7 to 138 fermions held together by an exponential well

N identical fermions move in the three-dimensional continuum at zero total momentum, with H = Σpᵢ²/2m + Σv(rᵢⱼ) over all pairs and v(r) = −12 exp(−r). Units are ħ = m = 1. They have four spin states. Bound the bottom E of the spectrum when these hold 2 + 2 + 2 + 1, 3 + 3 + 3 + 3, 6 + 6 + 5 + 5 or 35 + 35 + 34 + 34 particles.

Bounds are rounded outwards (lower ones down, upper ones up), with each boson energy in the summary rounded up. Gaps come from the printed numbers.

Pairs. At zero total momentum H is the sum over pairs of ap² + v with a = 2/N (Hall–Post), so an even pair is above that operator's lowest even level, and an odd pair above its lowest odd one (0 if there is none). Even pairs outnumber odd ones by at most Σ(column − row) over the Young diagram whose columns are the spin populations.
Stars. H is also half the sum, over each choice of a central particle, of the others moving independently around it in ap² + v with a = 1/(N − 1) (Lévy-Leblond). They must fill its levels by Pauli's rule. Let Fₙ be the sum of the lowest n states; labels such as 1p count the levels within a partial wave. A spin state with n particles then contributes [(N − n)Fₙ + nFₙ₋₁]/2.
Upper bounds come from determinants of oscillator orbitals, the lowest being exp(−r²/2s), filled in the order x, y, z, xx, xy, xz, yy, …. With Q quanta, their internal kinetic energy is (Q + (3/2)(N − 1))/2s, and their potential energy is a sum of Talmi integrals Iₖ, the means of v in the densities r²ᵏ exp(−r²/2s). As v is concave in r², any tangent α + λr² lies above it, and that solvable problem bounds E from the same side (envelope theory).

N = 2 + 2 + 2 + 1. At a = 2/7 the even and odd levels are at least −5.347 and −3.141. The diagram gives 6, so on average at least 7.5 of the 21 pairs are odd, and E ≥ 13.5 × (−5.347) + 7.5 × (−3.141) ≥ −95.8. At a = 1/6 the lowest states are at or above −6.249 (1s) and −4.225 (1p ×3), so E ≥ 7.5 F₂ + 6 F₁ = 7.5 × (−10.474) + 6 × (−6.249) ≥ −116.1. The determinant has Q = 3 and ⟨H⟩ = 6/s + (51/4)I₀ + 6I₁ + (9/4)I₂. At s = 0.148, I₀, I₁, … ≈ −6.7072, −5.4755, −4.6522, so ⟨H⟩ ≈ 40.541 − 128.837 and E ≤ −88.2. The tangent at r = 0.735 has α ≈ −7.869 and λ ≈ 3.914, so E ≤ 21α + 12√(14λ) ≤ −76.4.

N = 3 + 3 + 3 + 3. At a = 1/6 the even and odd levels are at least −6.249 and −4.225. The diagram gives 6, so at least 30 of the 66 pairs are odd, and E ≥ 36 × (−6.249) + 30 × (−4.225) ≥ −351.8. At a = 1/11 the lowest states are at or above −7.155 (1s) and −5.363 (1p ×3), so E ≥ 18 F₃ + 6 F₂ = 18 × (−17.881) + 6 × (−12.518) ≥ −397.0. The determinant has Q = 8 and ⟨H⟩ = 12.25/s + 30I₀ + 24I₁ + 12I₂. At s = 0.0993, I₀, I₁, … ≈ −7.41721, −6.27965, −5.49431, so ⟨H⟩ ≈ 123.364 − 439.160 and E ≤ −315.7. The tangent at r = 0.639 has α ≈ −8.3575 and λ ≈ 4.9561, so E ≤ 66α + 24.5√(24λ) ≤ −284.3.

N = 6 + 6 + 5 + 5. At a = 1/11 the even and odd levels are at least −7.155 and −5.363. The diagram gives −19, so at least 125 of the 231 pairs are odd, and E ≥ 106 × (−7.155) + 125 × (−5.363) ≥ −1429. At a = 1/21 the lowest states are at or above −7.992 (1s), −6.451 (1p ×3), −5.549 (2s) and −5.227 (1d ×5), so E ≥ 16 F₆ + 23 F₅ + 5 F₄ = 16 × (−38.121) + 23 × (−32.894) + 5 × (−27.345) ≥ −1504. The determinant has Q = 24 and ⟨H⟩ = 27.75/s + (2343/32)I₀ + (781/8)I₁ + (437/16)I₂ + (157/8)I₃ + (423/32)I₄. At s = 0.067, I₀, I₁, … ≈ −8.058, −7.026, −6.296, −5.729, −5.269, so ⟨H⟩ ≈ 414.2 − 1630.0 and E ≤ −1215. The tangent at r = 0.573 has α ≈ −8.704 and λ ≈ 5.904, so E ≤ 231α + 55.5√(44λ) ≤ −1116.

N = 35 + 35 + 34 + 34. At a = 1/69 the even and odd levels are at least −9.209 and −8.085. The diagram gives −2107, so at least 5780 of the 9453 pairs are odd, and E ≥ 3673 × (−9.209) + 5780 × (−8.085) ≥ −80556. At a = 1/137 the lowest states are at or above −9.748 (1s), −8.824 (1p ×3), −8.224 (2s), −8.054 (1d ×5), −7.563 (2p ×3), −7.383 (1f ×7), −7.078 (3s), −6.963 (2d ×5) and −6.784 (1g ×9), so E ≥ 103 F₃₅ + 139 F₃₄ + 34 F₃₃ = 103 × (−262.033) + 139 × (−255.249) + 34 × (−248.465) ≥ −70917. The determinant has Q = 412 and ⟨H⟩ = 308.75/s + ⟨V⟩. At s = 0.0211, ⟨H⟩ ≈ 14633 − 76397 and E ≤ −61764. The tangent at r = 0.421 has α ≈ −9.53472 and λ ≈ 9.35473, so E ≤ 9453α + 617.5√(276λ) ≤ −58755.

Summary. The first bound puts every pair in the even level. The gap is between the best lower bound and the upper one, relative to the size of the lower bound.
N | no Pauli rule | parity | stars | upper bound | gap
2 + 2 + 2 + 1 | −112.3 | −95.8 | −116.1 | −88.2 | 7.9% (parity)
3 + 3 + 3 + 3 | −412.5 | −351.8 | −397.0 | −315.7 | 10% (parity)
6 + 6 + 5 + 5 | −1653 | −1429 | −1504 | −1215 | 15% (parity)
35 + 35 + 34 + 34 | −87053 | −80556 | −70917 | −61764 | 13% (stars)
Subtracting the energy of a Gaussian state of as many bosons proves that antisymmetry costs at least −95.8 + 111.3 = 15.5 for N = 7, −351.8 + 410.1 = 58.3 for N = 12, −1429 + 1646 = 217 for N = 22 and −70917 + 86946 = 16029 for N = 138.